The magnetization curve of a spin-½ Heisenberg strip with four sites, one triangle and two pendant spins per cell

Each cell n ∈ ℤ has spins aₙ, bₙ, cₙ and dₙ of length ½ (ħ = 1), and

H = H₀ − h Sᶻ_total, with H₀ = Σₙ [aₙ·bₙ + aₙ·cₙ + cₙ·aₙ₊₁ + aₙ·aₙ₊₁ + cₙ·dₙ].

Bound M, the ground state's Sᶻ per cell, for h ≥ 0.

Bounds on energies, M and h are rounded outwards (lower ones down, upper ones up). Widths come from the printed bounds.

Let e(h) be the ground-state energy per cell. At h = 2.7, the translates of

K = a₁·b₁ + a₁·c₁ + c₁·a₂ + a₁·a₂ + c₁·d₁ − 1.6 aᶻ₁ − 1.1 aᶻ₂ − 2.7 bᶻ₁ − 2.7 cᶻ₁ − 2.7 dᶻ₁

add up to H. The lowest sectors of K begin at −1.329 for total Sᶻ = −½ (10 states), −3.414 for ½ (10), −4.6004 for 3/2 (5) and −4.15 for 5/2 (1). So e(2.7) ≥ −4.601.

Below, L ≤ e comes in the same way from clusters of up to ten spins, with the best added operator that cancels between translates. These are separate certificates, which are not printed, and L(2.7) = −4.449 improves on the bound from K. A matrix-product state with ⟨H₀⟩ ≤ ε and magnetization m (both rounded safely) gives e ≤ U = ε − hm, rounded up. Reversing all spins shows that M ≥ 0 for h > 0. A ground state at h is a trial state at h′, so (h′ − h)M ≤ U(h) − L(h′), and the best h′ on each side gives the last column. A cluster certificate proves M = 2 for h > 3.582.

h | ε | m | U | L | proved M
0 | −1.741 | 0 | −1.741 | −1.7485 | within ±0.026
0.3 | −1.741 | 0 | −1.741 | −1.7488 | 0 to 0.084
0.6 | −1.6281 | 0.1957 | −1.7455 | −1.766 | 0 to 0.57
0.9 | −1.1439 | 0.8377 | −1.8978 | −1.914 | 0.43 to 1.06
1.2 | −0.9114 | 1.0667 | −2.1914 | −2.215 | 0.92 to 1.46
1.5 | −0.4854 | 1.3927 | −2.5744 | −2.628 | 1.19 to 1.56
1.8 | −0.3094 | 1.5 | −3.0094 | −3.065 | 1.32 to 1.60
2.1 | −0.3094 | 1.5 | −3.4594 | −3.514 | 1.38 to 1.65
2.4 | −0.196 | 1.5497 | −3.9152 | −3.973 | 1.43 to 1.70
2.7 | −0.0485 | 1.6075 | −4.3887 | −4.449 | 1.47 to 1.74
3 | 0.142 | 1.6743 | −4.8809 | −4.946 | 1.51 to 1.79
3.3 | 0.424 | 1.7635 | −5.3955 | −5.445 | 1.58 to 1.85
3.6 | 1.25 | 2 | −5.95 | −5.95 | 2

The trial energy −1.741 exceeds L(0.6) by at most 0.025, so M ≤ 0.025/(0.6 − h) below 0.6. For 0 < h ≤ 0.225, this keeps M within 0 to 0.067. The trial state at h = 0 has, averaged over n, ⟨aₙ·bₙ⟩ = −0.634, ⟨aₙ·cₙ⟩ = −0.145, ⟨cₙ·aₙ₊₁⟩ = −0.145, ⟨aₙ·aₙ₊₁⟩ = −0.131 and ⟨cₙ·dₙ⟩ = −0.685.

The trial states stay at m ≈ 3/2 (3/4 of saturation) from h = 1.8 to 2.1, but with U − L up to 0.0556 there, M is held only loosely. The trial state at h = 1.8 has, averaged over n, ⟨aᶻₙ⟩ = 0.064, ⟨bᶻₙ⟩ = 0.481, ⟨cᶻₙ⟩ = 0.456, ⟨dᶻₙ⟩ = 0.498, ⟨aₙ·bₙ⟩ = −0.066, ⟨aₙ·cₙ⟩ = −0.054, ⟨cₙ·aₙ₊₁⟩ = −0.054, ⟨aₙ·aₙ₊₁⟩ = −0.354 and ⟨cₙ·dₙ⟩ = 0.218.

At h = 2.1, the rows 1.5 and 2.7 give (−2.628 + 3.4594)/0.6 ≤ M ≤ (−3.4594 + 4.449)/0.6. That interval depends on the cluster (a run of sites in the order a₁, b₁, c₁, d₁, a₂, …) as follows. The row a₁…a₂ beats the −4.601 of K on the same cluster, because K has only simple weights and no other added operator.

best of up to three clusters of each length, by the sum of both L | L(1.5) | L(2.7) | M(2.1) | width, as a part of saturation | time
a₁…a₂ | −2.811 | −4.598 | 1.08 to 1.90 | 41% | 0.07 s
a₁…b₂ | −2.791 | −4.591 | 1.11 to 1.89 | 39% | 0.08 s
a₁…c₂ | −2.791 | −4.591 | 1.11 to 1.89 | 39% | 0.2 s
a₁…d₂ | −2.791 | −4.591 | 1.11 to 1.89 | 39% | 0.4 s
a₁…a₃ | −2.63 | −4.449 | 1.38 to 1.65 | 14% | 2 s
first table (up to 10 spins) | −2.628 | −4.449 | 1.38 to 1.65 | 14% | 9 s

The rounded table can't prove an exactly flat plateau, but it limits how wide one can be. A state of magnetization M has ⟨H₀⟩ ≥ L + hM for every row of the first table. To be a ground state it must lie at or below every trial energy, which is possible only between the fields listed here for chosen values of M.

M | ⟨H₀⟩ ≥ | lowest h | highest h
0 | −1.7485 | 0 | (−1.6281 + 1.7485)/0.1957 ≤ 0.62
1 | −1.014 | (−1.014 + 1.1439)/(1 − 0.8377) ≥ 0.80 | (−0.4854 + 1.014)/(1.3927 − 1) ≤ 1.35
3/2 | −0.364 | (−0.364 + 0.9114)/(1.5 − 1.0667) ≥ 1.26 | (0.142 + 0.364)/(1.6743 − 1.5) ≤ 2.91